Bounds on the magnetization of the extended Hubbard model on a chain with four-rings, pentagons and four sites per cell at n = 1

Spin-½ electrons move on an infinite one-dimensional lattice with sites A, B, C and D in each cell. Each cell's bonds, with the far end's cell offset in brackets, are of five types:
  α: A–B
  β: A–C, B–D
  γ: C–D
  δ: A–D(1), C–B(1)
  ζ: D–C(1)
Coordination numbers are 3 for A and B, and 4 for C and D.

  H = Σ_bonds [−t T_ij + V q_i q_j] + Σ_sites (U/2) q_i²,

with T_ij = Σ_σ (c†_iσ c_jσ + h.c.) and q_i = n_i − 1. Here t = 1, V = 0.5 and U = 1. There is n = 1 electron per site. Let m be twice the total Sᶻ per site, and e(m) the lowest energy per site at that m. How large can m be in a ground state, with and without a field term −b m?

Bounds are rounded outwards (lower ones down, upper ones up), and the lines' intercepts down. Percentages come from the printed numbers, and the percentage of saturation is rounded up.

Lower bounds come from Anderson's argument. In a symmetry-averaged state equivalent terms have equal means, so one cell of H − μ Σ q_i − 2bSᶻ has the same mean as any cluster operator h with the same total coefficient for each type of term. That mean is at least the lowest level of h over all particle numbers, or the sum of these if several clusters share h. The equivalent sites are A ~ B and C ~ D. The coefficients are optimized on the sites A0 B0 C0 D1 (I) and B0 C0 D0 C1 (II), and then on A0 B0 C0 D0 B1 C1 D1, there with T_ij and S_i·S_j allowed on further pairs (S_i the spin at i), in 4 s a point. Sites are named by position, so B1 is site B of cell 1. Upper bounds are from matrix-product states of bond dimension up to 56. The gap between the two is given relative to the energy 1.341 that the lowest trial state gains over uncorrelated sites, filled at random so as to minimize just the on-site terms. These have energy 0.

At m = 1/4, with sites numbered from 1 as listed, the coefficients on four sites, at μ = 0 and b = 0.65, round to
  h on I = −T_12 − 1.13 T_13 − 2 T_14 + 0.96 q_1² + 0.04 q_2² + 0.09 q_3² + 0.16 q_4² + 0.5 q_1 q_2 + 0.84 q_1 q_3 + q_1 q_4 − 2.63 Sᶻ_1 + 0.02 Sᶻ_2 + 0.02 Sᶻ_3 − 0.61 Sᶻ_4.
  h on II = −0.87 T_13 − T_23 − T_34 + 0.08 q_2² + 0.59 q_3² + 0.08 q_4² + 0.16 q_1 q_3 + 0.5 q_2 q_3 + 0.5 q_3 q_4 + 0.01 Sᶻ_1 − 0.03 Sᶻ_2 − 1.95 Sᶻ_3 − 0.03 Sᶻ_4.
With 0, 1, 2, … electrons the lowest levels are about 3.59, −2.36, −5.084, −5.102, −5.100, −5.102, −5.084, −2.36, 3.59 on I; 1.91, −1.70, −3.330, −3.333, −3.336, −3.333, −3.330, −1.70, 1.91 on II. The proved minima give e ≥ [−5.1024 − 3.3358 + 0.65]/4 ≥ −1.948. A separate certificate, not shown, has less rounded coefficients, and its own minima over all particle numbers give −1.947.

At m = 5/6, the coefficients on four sites, at μ = 0 and b = 3.4, round to
  h on I = −T_12 − 1.68 T_13 − 2 T_14 + 0.84 q_1² + 0.05 q_2² − 0.09 q_3² + 0.06 q_4² + 0.5 q_1 q_2 + 0.12 q_1 q_3 + q_1 q_4 − 10.95 Sᶻ_1 − 1.9 Sᶻ_2 − 2.53 Sᶻ_3 − 3.26 Sᶻ_4.
  h on II = −0.32 T_13 − T_23 − T_34 + 0.11 q_1² + 0.05 q_2² + 0.92 q_3² + 0.06 q_4² + 0.88 q_1 q_3 + 0.5 q_2 q_3 + 0.5 q_3 q_4 − 0.75 Sᶻ_1 − 1.83 Sᶻ_2 − 4.15 Sᶻ_3 − 1.83 Sᶻ_4.
The levels are about 2.48, −6.58, −8.12, −9.23, −9.328, −9.23, −8.12, −6.58, 2.48 on I; 3.02, −2.39, −3.42, −4.11, −4.281, −4.11, −3.42, −2.39, 3.02 on II. The proved minima give e ≥ [−9.3279 − 4.2809 + 3.4 × 10/3]/4 ≥ −0.569. A separate certificate with less rounded coefficients gives −0.568.

The table's other lower bounds, including all those on 7 sites, come from separate certificates that are not shown. Unless stated otherwise, what follows uses the better lower bound in each row. Full polarization is m = 1. Each certificate holds at every m, as a line of slope b below e(m).
m | lower bound, 4 sites | lower bound, 7 sites | upper bound | gap | the better bound's line
0 | −2.027 | −1.754 | −1.341 | 31% | −1.754
1/4 | −1.947 | −1.636 | −1.290 | 26% | −1.911 + 1.097m
1/2 | −1.674 | −1.301 | −1.117 | 14% | −2.093 + 1.584m
2/3 | −1.135 | −0.948 | −0.818 | 9.7% | −2.45 + 2.253m
3/4 | −0.852 | −0.738 | −0.647 | 6.8% | −2.95 + 2.949m
5/6 | −0.568 | −0.492 | −0.451 | 3.1% | −2.95 + 2.949m
The fully polarized state is a single product state, with e(1) = 0 exactly.

Without a field, no line may lie above a trial energy at the ground state's m. Here the state with m = 0 reaches −1.341, so m ≤ (−1.341 + 2.093)/1.584 ≤ 0.48. That is 48% of saturation at most. By convexity and spin reversal e(0) is the minimum, so full polarization costs at least 0.000 + 1.341 = 1.341 and at most 0.000 + 1.754 = 1.754 per site. To beat the state with m = 5/6, saturation needs b ≥ (0.000 + 0.451)/(1/6) ≥ 2.706.

In a field, m minimizes e − bm. A line a + sm and a trial value Φ of e − bm then require a + (s − b)m ≤ Φ.
  At b = 0.6 the state with m = 1/4 reaches −1.440, so m ≤ (−1.440 + 2.450)/(2.253 − 0.6) ≤ 0.62.
  At b = 1.2 the state with m = 1/2 reaches −1.717, so m ≤ (−1.717 + 2.450)/(2.253 − 1.2) ≤ 0.70.
  At b = 1.8 the state with m = 2/3 reaches −2.018, so m ≥ (−2.018 + 1.911)/(1.097 − 1.8) ≥ 0.15 and m ≤ (−2.018 + 2.950)/(2.949 − 1.8) ≤ 0.82.
  At b = 2.4 the state with m = 5/6 reaches −2.451, so m ≥ (−2.451 + 2.093)/(1.584 − 2.4) ≥ 0.43 and m ≤ (−2.451 + 2.950)/(2.949 − 2.4) ≤ 0.91.

Convexity also brackets the field that holds a given m between chords (lower limits under 0.01 are left out):
  m = 1/4: b ≤ (−0.818 + 1.636)/(5/12) ≤ 1.97
  m = 1/2: b ≥ (−1.301 + 1.341)/0.5 ≥ 0.08 and b ≤ (−0.451 + 1.301)/(1/3) ≤ 2.55
  m = 2/3: b ≥ (−0.948 + 1.117)/(1/6) ≥ 1.01 and b ≤ (0.000 + 0.948)/(1/3) ≤ 2.85
  m = 3/4: b ≥ (−0.738 + 1.117)/0.25 ≥ 1.51 and b ≤ (0.000 + 0.738)/0.25 ≤ 2.96
  m = 5/6: b ≥ (−0.492 + 0.818)/(1/6) ≥ 1.95 and b ≤ (0.000 + 0.492)/(1/6) ≤ 2.96